Three Coulomb attractions of strengths 1, 1 and 2 between masses 1, 4 and ∞

In the 3D continuum (ħ = 1), three particles with masses 1, 4 and ∞ have
H = p₁²/2 + p₂²/8 − 1/r₁₂ − 1/r₁₃ − 2/r₂₃.
E is the bottom of the spectrum, with particle 3 fixed.

Final and intermediate bounds are rounded outwards (lower ones down, upper ones up), with their coefficients rounded in the safe direction and the minima after the result to the nearest. Gaps come from the printed bounds.

1. Pairs. If the momentum k is conjugate to a separation r, then ak² − g/r is a hydrogen atom, so at least −g²/(4a). A sum of such terms is at least the sum of their minima. If each particle splits its kinetic energy equally among its pairs, they get a = 5/16, 1/4, 1/16, and E ≥ −(1/(5/16) + 1/(1/4) + 4/(1/16))/4 = −17.8.

2. Better shares. Each of these momenta is conjugate to its pair's separation, and is squared using p₃ as a name for −p₁ − p₂:
k₁₂ = 0.95p₁ − p₂/20, k₁₂² = 0.95p₁² + p₂²/20 − 0.0475p₃²
k₁₃ = p₁, k₁₃² = p₁²
k₂₃ = 0.9p₂ − p₃/10, k₂₃² = −0.09p₁² + 0.9p₂² + p₃²/10
The kinetic energy is at least 50k₁₂²/191 + 0.2625k₁₃² + 95k₂₃²/764, term by term:
p₁²: 0.95·(50/191) + 0.2625 − 0.09·(95/764) = 1/2
p₂²: 0.05·(50/191) + 0.9·(95/764) = 1/8
p₃²: −0.0475·(50/191) + 0.1·(95/764) = 0
So E ≥ −(1/(50/191) + 1/0.2625 + 4/(95/764))/4 ≥ −9.950.

3. Local energy. The positive ψ = exp(−0.8r₁₂ − r₁₃ − 8r₂₃) cancels every 1/r, and by Barta's inequality E is at least the least value of
Hψ/ψ = −0.4 − 1/2 − 8 − 0.8·cos θ₁ − 1.6·cos θ₂,
where θᵢ is the triangle's angle at i. The cosine terms are largest on a line with particle 3 in the middle, where they give 1.6 + 0.8 = 2.4. So E ≥ −11.3.

4. A trial state. Any state's mean energy bounds E from above. Put r₁₂ = x + y, r₁₃ = x + z, r₂₃ = y + z, with volume r₁₂r₁₃r₂₃ dx dy dz. For the weight exp(−αx − βy − γz), let Π = αβγ. In units of 1/Π³, the overlap (the integral of 1) is 2(α + β + γ)(αβ + αγ + βγ) − 4Π, and the integral of 1/r₁₂ is 2α²β² + (α + β + γ)Π. By parts, ψ = e^(−F) has ⟨p²⟩ = ⟨∇²F⟩/2. Take ψ = exp(−r₁₂/2 − 3r₁₃/2 − 8r₂₃).
ψ² has (α, β, γ) = (4, 17, 19), Π = 1292 and overlap 2·40·467 − 4·1292 = 32192. 1/r₁₂ gives 2·68² + 51680 = 60928, 1/r₁₃ gives 2·76² + 51680 = 63232 and 1/r₂₃ gives 2·323² + 51680 = 260338.
Then p₁² gives (1/2)·60928 + (3/2)·63232 = 125312 and p₂² gives (1/2)·60928 + 8·260338 = 2113168. The kinetic energy is (1/2)·125312 + (1/8)·2113168 = 326802 and the net attraction is 60928 + 63232 + 2·260338 = 644836.
Multiplying the exponents by λ gives ⟨H⟩ ≤ 10.152λ² − 20.030λ. At λ ≈ 0.9865, E ≤ −20.030²/(4·10.152) ≤ −9.879.

Result: −9.950 ≤ E ≤ −9.879. Relative to the trial state's total binding, 9.879, the gaps are 80.2% (equal shares), 0.72% (tuned shares) and 14.4% (local energy). A large basis gives −9.899 (uncertified), 0.051 above the lower bound and 0.02 below the upper.

In the trial state at λ = 0.9865, ⟨p₁²⟩ ≈ 3.7883, ⟨p₂²⟩ ≈ 63.882 and ⟨p₃²⟩ ≈ 65.829. The pair terms of step 2 then average:
12: (50/191)·3.6661 − 1.8671 ≈ −0.907, against the minimum −0.955
13: 0.2625·3.7883 − 1.9377 ≈ −0.943, against the minimum −0.952
23: (95/764)·63.736 − 2·7.9779 ≈ −8.031, against the minimum −8.042

Second case. Three particles with masses 1, 4 and ∞ have
H = p₁²/2 + p₂²/8 − 1/r₁₂ − 1/r₁₃ − 3/r₂₃.

1. Pairs. If each particle splits its kinetic energy equally among its pairs, they get a = 5/16, 1/4, 1/16, and E ≥ −(1/(5/16) + 1/(1/4) + 9/(1/16))/4 = −37.8.

2. Better shares. Each of these momenta is conjugate to its pair's separation, and is squared using p₃ as a name for −p₁ − p₂:
k₁₂ = 0.98p₁ − p₂/50, k₁₂² = 0.98p₁² + p₂²/50 − 0.0196p₃²
k₁₃ = p₁, k₁₃² = p₁²
k₂₃ = 0.96p₂ − p₃/25, k₂₃² = −0.0384p₁² + 0.96p₂² + p₃²/25
The kinetic energy is at least 0.254k₁₂² + 0.255k₁₃² + 0.124k₂₃², term by term:
p₁²: 0.98·0.254 + 0.255 − 0.0384·0.124 ≤ 1/2
p₂²: 0.02·0.254 + 0.96·0.124 ≤ 1/8
p₃²: −0.0196·0.254 + 0.04·0.124 ≤ 0
So E ≥ −(1/0.254 + 1/0.255 + 9/0.124)/4 ≥ −20.11.

3. Local energy. The positive ψ = exp(−0.8r₁₂ − r₁₃ − 12r₂₃) cancels every 1/r, and by Barta's inequality E is at least the least value of
Hψ/ψ = −0.4 − 1/2 − 18 − 0.8·cos θ₁ − 2.4·cos θ₂,
where θᵢ is the triangle's angle at i. The cosine terms are largest on a line with particle 3 in the middle, where they give 2.4 + 0.8 = 3.2. So E ≥ −22.1.

4. A trial state. Take ψ = exp(−r₁₃/2 − 3r₂₃).
ψ² has (α, β, γ) = (1, 6, 7), Π = 42 and overlap 2·14·55 − 4·42 = 1372. 1/r₁₂ gives 2·6² + 588 = 660, 1/r₁₃ gives 2·7² + 588 = 686 and 1/r₂₃ gives 2·42² + 588 = 4116.
Then p₁² gives (1/2)·686 = 343 and p₂² gives 3·4116 = 12348. The kinetic energy is (1/2)·343 + (1/8)·12348 = 1715 and the net attraction is 660 + 686 + 3·4116 = 13694.
Multiplying the exponents by λ gives ⟨H⟩ ≤ 1.25λ² − 9.9810λ. At λ ≈ 3.992, E ≤ −9.9810²/(4·1.25) ≤ −19.92.

Result: −20.11 ≤ E ≤ −19.92. Relative to the trial state's total binding, 19.92, the gaps are 89.8% (equal shares), 0.95% (tuned shares) and 10.9% (local energy). A large basis gives −19.94 (uncertified).

Since ⟨k²⟩ ≥ ⟨1/r⟩², step 2 also shows that the true ground state has Σ a(⟨1/r⟩ − g/(2a))² ≤ 20.11 − 19.92 = 0.19. Hence
⟨1/r₁₂⟩ lies within √(0.19/0.254) of 1/(2·0.254), so between 1.10 and 2.84; the trial state has 1.92.
⟨1/r₁₃⟩ lies within √(0.19/0.255) of 1/(2·0.255), so between 1.09 and 2.83; the trial state has 2.00.
⟨1/r₂₃⟩ lies within √(0.19/0.124) of 3/(2·0.124), so between 10.8 and 13.4; the trial state has 12.0.